Is there a gap in a qutrit chain with the moves 01 ↔ 10, 11 ↔ 20 and 12 ↔ 21?

Each site of an infinite chain has the states |0⟩, |1⟩, |2⟩, and H = Σhᵢ, where hᵢ acts on 2 consecutive sites as 2P₁ + P₂ + P₃ + P₄, with orthogonal projectors on
P₁: 3|01⟩ − 2|10⟩
P₂: 2|11⟩ − |20⟩
P₃: 3|12⟩ − |21⟩
P₄: the span of |02⟩, |22⟩
Bound Δ, the infimum of the positive spectrum over all finite defects and domain walls between zero-energy states.

All bounds are rounded outwards (lower ones down, upper ones up). The percentage width comes from the printed bounds, as does the percentage after “at least”, which is rounded down.

The moves conserve the count N(1) + 2N(2). Up to period 3, the repeating pattern on which no term acts is 0.

Upper bounds. H maps a finite defect in such patterns only to other shapes and positions of it, and any positive level among these is at least Δ (z is the Bloch phase per step, tried at ±1). A search of hundreds of defects for low levels gave this example:
- …000 1 000… only hops, in steps of 1. On it 13H = 26 − 12z − 12z⁻¹. At z = 1 this is 2/13.

On 3 sites, h₁+h₂ splits the strings on which it acts into connected classes:
001 010 100: [[18,−12,0], [−12,26,−12], [0,−12,8]]/13, eigenvalues 0, 14/13, 38/13
002: 1
011 020 101 110 200: [[142,−26,−60,0,0], [−26,78,0,0,0], [−60,0,130,−60,0], [0,0,−60,92,−26], [0,0,0,−26,13]]/65, characteristic polynomial 4225x⁵ − 29575x⁴ + 69070x³ − 63560x² + 19680x − 256, eigenvalues 0.0136, 0.618, 1.12, 1.96, …
012 021 102: [[297,−39,−120], [−39,143,0], [−120,0,210]]/130, characteristic polynomial 130x³ − 650x² + 915x − 387, eigenvalues 0.840, 1.20, 2.96
022 (and 1 more with this spectrum): 2
111 120 201 210: [[208,−52,−52,0], [−52,143,0,−39], [−52,0,206,−120], [0,−39,−120,93]]/130, characteristic polynomial 3250x⁴ − 16250x³ + 25485x² − 12555x + 72, eigenvalues 0.00580, 0.999, 1.59, 2.41
112 121 202 211 220: [[17,−3,−4,0,0], [−3,10,0,−3,0], [−4,0,12,0,0], [0,−3,0,9,−4], [0,0,0,−4,12]]/10, characteristic polynomial (x − 2)(2500x⁴ − 10000x³ + 14275x² − 8550x + 1784), eigenvalues 0.474, 0.886, 1.11, 1.53, …
122 212 221: [[19,−3,0], [−3,10,−3], [0,−3,11]]/10, eigenvalues 7/10, 13/10, 2

A short certificate, checked exactly, is M = 0.15{h₁,h₂} + 0.85{h₂,h₃} + {h₁,h₃} + ΣᵢΣ_P aᵢ(P) g(P) Pᵢ ≥ 0, where h = Σg(P) P:
projector | g | a₁, a₂, a₃ | g − Σa
P₁ | 2 | 0.12, 0.92, 0.81 | 0.15
P₂ | 1 | 0.25, 0.8, −0.2 | 0.15
P₃ | 1 | 0.7, 0.3, −0.15 | 0.15
P₄ | 1 | 0.2, 0.4, 0.25 | 0.15
The anticommutators have total weight 1 at each distance up to 2, as in H², and farther terms commute and have products ≥ 0. So the translates of M add up to at most H² − 0.15H, and Δ ≥ 0.15.

Lower bounds. Let εₘ be the least nonzero level of m consecutive terms with open ends. Terms more than 1 apart commute, so their products are ≥ 0, and ‖h‖ ≤ 2. Squaring the block and adding its translates, as Knabe did, then gives Δ ≥ (mεₘ − 2)/(m − 1), which no length below makes positive. More flexibly, a semidefinite program makes Σᵢⱼhᵢhⱼ/(m − |i − j|) − γΣhᵢ/m + Y⊗1 − 1⊗Y ≥ 0 on the block, where Y acts on the excited states of m − 1 terms, within each class of strings that they connect. Over all translates Y cancels and only distant products are missing, so H² ≥ γH and Δ ≥ γ.
m | largest matrix | εₘ ≥ | in the class of | unknowns in Y | γ | seconds
2 | 5 | 0.00580 | 111 | 5 | fails (≈ −1.3) | 0.03
3 | 12 | 0.00991 | 0111 | 58 | 0.153846 | 0.07
4 | 30 | 0.0108 | 00111 | – | not run | 0.02
5 | 76 | 0.0110 | 000111 | – | not run | 0.04
6 | 196 | 0.0111 | 0000111 | – | not run | 0.2

What mattered at m = 3. Each version of that inequality is limited by a worst block state (uncertified), whose products at distance 0, 1, … add up to about the best γ, in units of its energy. With Y = 0 it has 41, 55, 4% of its energy on successive terms, whereas Y forces equal shares.
version | % of its energy in the leading parts of h | products by distance | γ
Y = 0 | P₁: 51, P₂: 43, P₄: 6 | 1.509, −2.221, 0.064 | none
no products beyond distance 1 | P₁: 100 | 2.000, −1.846 | 0.153846
full | P₁: 100 | 2.000, −1.846, ≈0 | 0.153846

So 0.153846 ≤ Δ ≤ 2/13, a width of under 0.001% of the upper bound. The level ε₆ ≤ 0.0112, with 37, 43, 16, 3, 1, <1% of its energy on successive terms, lies at least 92% below Δ: the ends put it inside the bulk gap.